Testing the pair occupations of five fermion modes

Let pᵢ = ⟨nᵢ⟩ and pᵢⱼ = ⟨nᵢnⱼ⟩, in percent. Does any state, with any mixture of particle numbers, have these values?
  (a) p₁ = 40, p₂ = 20, p₃ = 60, p₄ = 25, p₅ = 75, p₁₂ = 5, p₁₃ = 10, p₁₄ = 0, p₁₅ = 40, p₂₃ = 5, p₂₄ = 0, p₂₅ = 15, p₃₄ = 25, p₃₅ = 35, p₄₅ = 25
  (b) p₁ = 28, p₂ = 30, p₃ = 72, p₄ = 32, p₅ = 36, p₁₂ = 4, p₁₃ = 24, p₁₄ = 4, p₁₅ = 2, p₂₃ = 26, p₂₄ = 6, p₂₅ = 8, p₃₄ = 28, p₃₅ = 26, p₄₅ = 6
  (c) p₁ = 40, p₂ = 40, p₃ = 25, p₄ = 40, p₅ = 35, p₁₂ = 0, p₁₃ = 10, p₁₄ = 30, p₁₅ = 10, p₂₃ = 15, p₂₄ = 0, p₂₅ = 15, p₃₄ = 0, p₃₅ = 25, p₄₅ = 10
  (d) p₁ = 68, p₂ = 62, p₃ = 48, p₄ = 60, p₅ = 48, p₁₂ = 44, p₁₃ = 16, p₁₄ = 46, p₁₅ = 30, p₂₃ = 34, p₂₄ = 34, p₂₅ = 36, p₃₄ = 30, p₃₅ = 18, p₄₅ = 18

(a) A two-body density matrix must obey the N-representability conditions D, G and Q. Their diagonal parts say that a pair's four outcomes have nonnegative probabilities, pᵢⱼ, pᵢ − pᵢⱼ, pⱼ − pᵢⱼ and 100 − pᵢ − pⱼ + pᵢⱼ:
modes | both | first only | second only | neither
1 2 | 5 | 35 | 15 | 45
1 3 | 10 | 30 | 50 | 10
1 4 | 0 | 40 | 25 | 35
1 5 | 40 | 0 | 35 | 25
2 3 | 5 | 15 | 55 | 25
2 4 | 0 | 20 | 25 | 55
2 5 | 15 | 5 | 60 | 20
3 4 | 25 | 35 | 0 | 40
3 5 | 35 | 25 | 40 | 0
4 5 | 25 | 0 | 50 | 25
For three modes, the unknown ⟨nᵢnⱼnₖ⟩ cancels between opposite outcomes. All three agree with probability 100 − pᵢ − pⱼ − pₖ + pᵢⱼ + pᵢₖ + pⱼₖ (the T1 condition), and i alone differs with pᵢ − pᵢⱼ − pᵢₖ + pⱼₖ (T2):
modes | agree | each alone differs
1 2 3 | 0 | 30, 20, 50
1 2 4 | 20 | 35, 15, 30
1 2 5 | 25 | 10, 40, 25
1 3 4 | 10 | 55, 25, 10
1 3 5 | 10 | 25, 55, 10
1 4 5 | 25 | 25, 40, 10
2 3 4 | 25 | 40, 30, 5
2 3 5 | 0 | 35, 35, 30
2 4 5 | 20 | 30, 15, 35
3 4 5 | 25 | 25, 10, 40

All pass, and a mixture of occupations has these values: 20% 00100, 25% 00111, 10% 01001, 5% 01100, 25% 10001, 10% 10101, 5% 11001.

(b) For pairs:
modes | both | first only | second only | neither
1 2 | 4 | 24 | 26 | 46
1 3 | 24 | 4 | 48 | 24
1 4 | 4 | 24 | 28 | 44
1 5 | 2 | 26 | 34 | 38
2 3 | 26 | 4 | 46 | 24
2 4 | 6 | 24 | 26 | 44
2 5 | 8 | 22 | 28 | 42
3 4 | 28 | 44 | 4 | 24
3 5 | 26 | 46 | 10 | 18
4 5 | 6 | 26 | 30 | 38
For triples:
modes | agree | each alone differs
1 2 3 | 24 | 26, 24, 26
1 2 4 | 24 | 26, 24, 26
1 2 5 | 20 | 30, 20, 30
1 3 4 | 24 | 28, 24, 24
1 3 5 | 16 | 28, 24, 32
1 4 5 | 16 | 28, 24, 32
2 3 4 | 26 | 26, 24, 24
2 3 5 | 22 | 22, 28, 28
2 4 5 | 22 | 22, 28, 28
3 4 5 | 20 | 24, 24, 32

All pass. But X = n₁ + n₂ − n₃ + n₄ + n₅ is a whole number, so X(X − 1)/2 ≥ 0. As n² = n, its mean in percent would be
  p₃ + p₁₂ − p₁₃ + p₁₄ + p₁₅ − p₂₃ + p₂₄ + p₂₅ − p₃₄ − p₃₅ + p₄₅ = 72 + 4 − 24 + 4 + 2 − 26 + 6 + 8 − 28 − 26 + 6 = −2,
so no state has these values.

(c) For pairs:
modes | both | first only | second only | neither
1 2 | 0 | 40 | 40 | 20
1 3 | 10 | 30 | 15 | 45
1 4 | 30 | 10 | 10 | 50
1 5 | 10 | 30 | 25 | 35
2 3 | 15 | 25 | 10 | 50
2 4 | 0 | 40 | 40 | 20
2 5 | 15 | 25 | 20 | 40
3 4 | 0 | 25 | 40 | 35
3 5 | 25 | 0 | 10 | 65
4 5 | 10 | 30 | 25 | 35
For triples:
modes | agree | each alone differs
1 2 3 | 20 | 45, 35, 0
1 2 4 | 10 | 10, 70, 10
1 2 5 | 10 | 45, 35, 10
1 3 4 | 35 | 0, 45, 20
1 3 5 | 45 | 45, 0, 10
1 4 5 | 35 | 10, 10, 45
2 3 4 | 10 | 25, 10, 55
2 3 5 | 55 | 35, 0, 10
2 4 5 | 10 | 35, 45, 10
3 4 5 | 35 | 10, 55, 0

All pass, and a mixture of occupations has these values: 10% 00000, 10% 00011, 25% 01000, 15% 01101, 30% 10010, 10% 10101.

(d) For pairs:
modes | both | first only | second only | neither
1 2 | 44 | 24 | 18 | 14
1 3 | 16 | 52 | 32 | 0
1 4 | 46 | 22 | 14 | 18
1 5 | 30 | 38 | 18 | 14
2 3 | 34 | 28 | 14 | 24
2 4 | 34 | 28 | 26 | 12
2 5 | 36 | 26 | 12 | 26
3 4 | 30 | 18 | 30 | 22
3 5 | 18 | 30 | 30 | 22
4 5 | 18 | 42 | 30 | 10
For triples:
modes | agree | each alone differs
1 2 3 | 16 | 42, 0, 42
1 2 4 | 34 | 12, 30, 24
1 2 5 | 32 | 30, 12, 26
1 3 4 | 16 | 36, 48, 0
1 3 5 | 0 | 40, 44, 16
1 4 5 | 18 | 10, 26, 46
2 3 4 | 28 | 24, 18, 30
2 3 5 | 30 | 10, 32, 28
2 4 5 | 18 | 10, 44, 28
3 4 5 | 10 | 18, 30, 42

All pass, and a mixture of occupations has these values: 14% 00110, 18% 01101, 12% 10001, 12% 10010, 10% 11000, 18% 11011, 16% 11110.